A stack of four layers of electrons and holes

Fermions with the Coulomb interaction fill parallel planes, each with density 1/(πr_s²) and a neutralizing background in that plane, with no tunnelling. In Hartree units, we bound the ground-state energy per particle, ε, for d = 1.5, 4 and 8.

Layer | Height z | Charge | r_s | Flavours | Principal masses
1 | 0 | −1 | 3 | 2 | 1, 4
2 | d | 1 | 6 | 6 | 0.5, 2.5
3 | 3d | −1 | 4 | 6 | 0.5, 2.5
4 | 4d | 1 | 8 | 2 | 5, 20

Bounds on ε are rounded outwards (lower ones down, upper ones up). Gaps and the trial's gain come from the printed numbers.

A layer with ν flavours has kinetic energy at least t = 1/(ν m r_s²), and its Fermi sea has the exchange energy −8/(3π√ν r_s), with m the masses' geometric mean and exchange reduced by the ellipse. From above, each layer is independently a sea, a polarized sea or a crystal (a polarized determinant of Gaussians on a triangular lattice). Let x be its share of the particles.

Layer | Share x | t | Exchange | Best state | Kinetic | Potential
1 | 64/125 | 0.0278 | −0.194 | polarized | 0.0556 | −0.2747
2 | 16/125 | 0.00414 | −0.0555 | polarized | 0.0248 | −0.1359
3 | 36/125 | 0.00932 | −0.0833 | polarized | 0.0559 | −0.2039
4 | 9/125 | 0.000781 | −0.0728 | crystal | 0.00744 | −0.1313
So Σxt = 0.0175 and ε ≤ −0.177.

From below (Onsager, Lieb–Narnhofer), smear each charge of layer i, and its background, over a ball of radius Rᵢ, and let zᵢⱼ be the layers' distances. By Newton's theorem that can only lower repulsion, and leaves attraction alone if Rᵢ + Rⱼ ≤ zᵢⱼ. The smeared energy is positive, once the self-energies 3x/(5R) are added. A sheet's potential is −2πn|z|, so unsmearing the backgrounds costs xᵢ⟨|zᵢⱼ + h − h′| − zᵢⱼ⟩/r_s,j² for each ordered pair of layers, h and h′ being heights in their balls. Within a layer that's 18xR/(35r_s²). For hollow shells 3/5 and 18/35 become 1/2 and 2/3.

d = 1.5 | 1 | 2 | 3 | 4
R | 0.98 | 0.52 | 0.99 | 0.51
R/r_s | 0.33 | 0.087 | 0.25 | 0.064
self-energy | 0.3135 | 0.1477 | 0.1745 | 0.0847
own background | 0.0287 | 0.0010 | 0.0092 | 0.0003
Opposite charges about touch for 1–2 (0.98 + 0.52 ≤ 1.5) and 3–4 (0.99 + 0.51 ≤ 1.5). No two layers' balls overlap. So ε ≥ 0.0175 − 0.7204 − 0.0392, which certifies −0.743.

d = 4 | 1 | 2 | 3 | 4
R | 2.35 | 1.65 | 2.5 | 1.5
R/r_s | 0.78 | 0.28 | 0.63 | 0.19
self-energy | 0.1307 | 0.0465 | 0.0691 | 0.0288
own background | 0.0688 | 0.0030 | 0.0231 | 0.0009
Opposite charges about touch for 1–2 (2.35 + 1.65 ≤ 4) and 3–4 (2.5 + 1.5 ≤ 4). No two layers' balls overlap. So ε ≥ 0.0175 − 0.2751 − 0.0958, which certifies −0.354.

d = 8 | 1 | 2 | 3 | 4
R | 3.2 | 4.8 | 3.9 | 4.1
R/r_s | 1.1 | 0.80 | 0.98 | 0.51
self-energy | 0.0960 | 0.0160 | 0.0443 | 0.0105
own background | 0.0936 | 0.0088 | 0.0361 | 0.0024
Opposite charges about touch for 1–2 (3.2 + 4.8 ≤ 8) and 3–4 (3.9 + 4.1 ≤ 8). No two layers' balls overlap. So ε ≥ 0.0175 − 0.1668 − 0.1409, which certifies −0.291.

ε ≥ | d = 1.5 | d = 4 | d = 8
equal shells | −0.689 (R = 0.75) | −0.339 (R = 2) | −0.309 (R = 3.1)
unequal shells | −0.634 | −0.335 | −0.299
unequal balls | −0.743 | −0.354 | −0.291
best gap/0.195, the trial's gain over Σxt | 234% | 81% | 58%